Ground-state conditions on ⟨Z⟩ for the spin-1/2 XY model in a field on the doubly decorated body-centred cubic lattice, J = (1, 1), h = 1.5

Spins 1/2 with Pauli matrices X, Y, Z sit on the infinite body-centred cubic lattice with two extra sites in a row on every bond. Its 3D cell has nine sites (A, B1 to B8), and B4(−1,−1,−1) is B4 shifted by (−1,−1,−1) cells. Each cell's twelve bonds form two symmetry classes:
class 1, J₁ = 1: A–B1, A–B2, A–B3, A–B4, A–B5, A–B6, A–B7, A–B8 (making eight-arm stars)
class 2, J₂ = 1: B1–B4(−1,−1,−1), B2–B3(1,0,0), B5–B8(0,1,0), B6–B7(0,0,−1) (making dimers)
H = Σ J (XᵢXⱼ + YᵢYⱼ) − h Σ Zᵢ counts each bond once, with h = 1.5. Bound m(B), the mean of ⟨Z⟩ over the B sites, from both sides, for every periodic state that has the least energy per site, e.

Bounds and ranges are rounded outwards (lower ends down, upper ends up), and a tiny safety margin can shift even round values. Widths and percentages come from the printed numbers.

Let t₁, t₂ be the means of ⟨XX + YY⟩ over each class and m(A), m(B) those of ⟨Z⟩ over each letter's sites. Then e = (8/9)t₁ + (4/9)t₂ − (1/6)m(A) − (4/3)m(B). Averaged over spin rotations about z, a bond has ⟨XX⟩ = ⟨YY⟩ = t/2. A ground state is stationary, ⟨[H, O]⟩ = 0 for any local O. It is also stable, ⟨P†[H, P]⟩ ≥ 0, as no local operator P can lower its energy (Bratteli–Kishimoto–Robinson). Both conditions are linear in the state, so they survive averaging over symmetries.

Call B1 site 0 and its neighbours A, B4(−1,−1,−1) sites 1 to 2. Then
  [H, X₀]/2i = −1.5 Y₀ − Z₀Y₁ − Z₀Y₂
  [H, Y₀]/2i = 1.5 X₀ + Z₀X₁ + Z₀X₂
For P = aX₀ + ibY₀, stability reads a²(1.5 m(B) − 0.5 t₁ − 0.5 t₂) + 2ab(−1.5) + b²(1.5 m(B) − 0.5 t₁ − 0.5 t₂) ≥ 0 for all real a and b. In particular a = ±b gives 3m(B) − t₁ − t₂ − 3 ≥ 0 and 3m(B) − t₁ − t₂ + 3 ≥ 0.
Stationarity of Y₀X₁, with equivalent strings merged and B2 as site 3, B3 as site 4 and B4 as site 5, is
  m(B) − m(A) − 3⟨Y₀Z₁Y₃⟩ − 3⟨Y₀Z₁Y₄⟩ − ⟨Y₀Z₁Y₅⟩ + ⟨Z₀X₁X₂⟩ = 0.

Any state bounds e from above. These repeat a unit along the given cell vectors, perhaps with commuting or disjoint gates on top, so that interval arithmetic can evaluate them on the infinite lattice.
optimized unit | repeated by | e ≤
18 unentangled spins | (1,1,0) (1,0,1) (0,1,1) | −1.8191
18 spins with 24 commuting gates exp(−iθSᶻSᶻ), one a bond, in local axes | (1,1,0) (1,0,1) (0,1,1) | −1.8879
one 11-site and one 7-site cluster | (1,1,0) (1,0,1) (0,1,1) | −1.8717
one 11-site and one 7-site cluster joined by two 4-site and two 2-site gates | (1,1,0) (1,0,1) (0,1,1) | −1.8975

The matrix ⟨P†Q⟩ over any list of operators is positive semidefinite in every state. A ground state averaged over symmetries keeps its energy, so entries can be equated under translations and 48 point operations, and many vanish or coincide by spin symmetries and time reversal. Optimizing over the remaining entries, or moments, is a semidefinite program, whose dual certificate is verified in interval arithmetic. Lists are centred on A and B1, with 1 included, and reach is the sum of an operator's sites' distances from the centre, in bonds. This positivity uses X, Y, Z to reach 2 (51+33); H's own bond strings to reach 1 (16+4); other Pauli strings on bonds to reach 1 (56+14); products of spins two steps apart to reach 2 (324+81). Stability uses X, Y, Z to reach 3 (75+75); bond strings to reach 1 (72+18). The equations come from those short products O of two listed operators whose commutator needs no new moment. Each row minimizes and maximizes m(B), and also e where no trial energy is assumed.
row | constraints | moments | equations | m(B) | width, of the possible 2 | e | seconds for m(B)
1 | positivity, and e at most the unentangled state's | 293 | 0 | 0.247 to 0.902 | 33% | ≥ −1.9465 | 3
2 | positivity, and e at most the best trial state's | 293 | 0 | 0.387 to 0.810 | 21% | ≥ −1.9465 | 3
3 | positivity and stationarity, with no trial state | 293 | 8 | −1.000 to 1.000 | 100% | −1.9459 to 1.9459 | 2
4 | row 3, and stability for P on one site | 293 | 8 | 0.184 to 1.000 | 41% | −1.9459 to −1.4999 | 3
5 | row 3, and stability for sums of one-site operators | 461 | 31 | 0.256 to 0.927 | 34% | −1.9459 to −1.5650 | 4
6 | row 5, with bond strings in those sums | 720 | 79 | 0.412 to 0.892 | 24% | −1.9450 to −1.6559 | 4
7 | row 6 without stationarity | 720 | 0 | 0.377 to 0.894 | 26% | −1.9460 to −1.6531 | 4
8 | row 6, and e at most the best trial state's | 720 | 79 | 0.431 to 0.787 | 18% | ≥ −1.9450 | 5
9 | row 8 with longer lists | 2166 | 161 | 0.501 to 0.754 | 13% | ≥ −1.9298 | 37

Row 9 takes X, Y, Z to reach 4 (243+117); H's own bond strings to reach 5 (48+48); other Pauli strings on bonds to reach 3 (112+70) for positivity and X, Y, Z to reach 4 (243+117) for stability. The trial energy alone (row 2) leaves a window of 0.423, stability and stationarity alone (row 6) leave 0.48, and together (row 8) they leave 0.356. With no wavefunction at all, the conditions prove e ≤ −1.6559, which is weaker than even the unentangled state.

The rows' certificates aren't printed. Row 9 gives the best lower bound on e, and a trial state the best upper one. So −1.9298 ≤ e ≤ −1.8975, which is 0.0784 to 0.1107 below the unentangled state's −1.8191. Diagonalizing 9 sites with periods (1,0,0) (0,1,0) (0,0,1) gives an uncertified −1.6938, which the upper bound rules out for the infinite lattice.
The result is 0.501 ≤ m(B) ≤ 0.754, from row 9. The unentangled state has 0.656, and the best trial state has 0.622. Row 8 also bounds other symmetry-averaged means:
mean | proved range
t₁ | −0.955 to −0.744
t₂ | −1.077 to −0.347
m(A) | 0.009 to 0.252
XX on A–B2(−1,0,0) (2 steps apart) | 0.206 to 0.435
XX on A–A(1,0,0) (3 steps apart) | −0.687 to 0.031
XX on A–B1(1,0,0) (4 steps apart) | −0.080 to 0.592

At other fields, row 6 needs no trial state to give:
h | m(B) | e | width of e's range, relative to its lower end
0.5 | −0.125 to 0.648 | −1.5977 to −0.8939 | 44%
1 | 0.009 to 0.840 | −1.7195 to −1.1386 | 34%
2 | 0.690 to 0.924 | −2.2628 to −2.0840 | 7.9%
2.5 | 0.806 to 0.960 | −2.6412 to −2.5189 | 4.6%
3.5 | 0.999 to 1.000 | −3.5001 to −3.4997 | 0.011%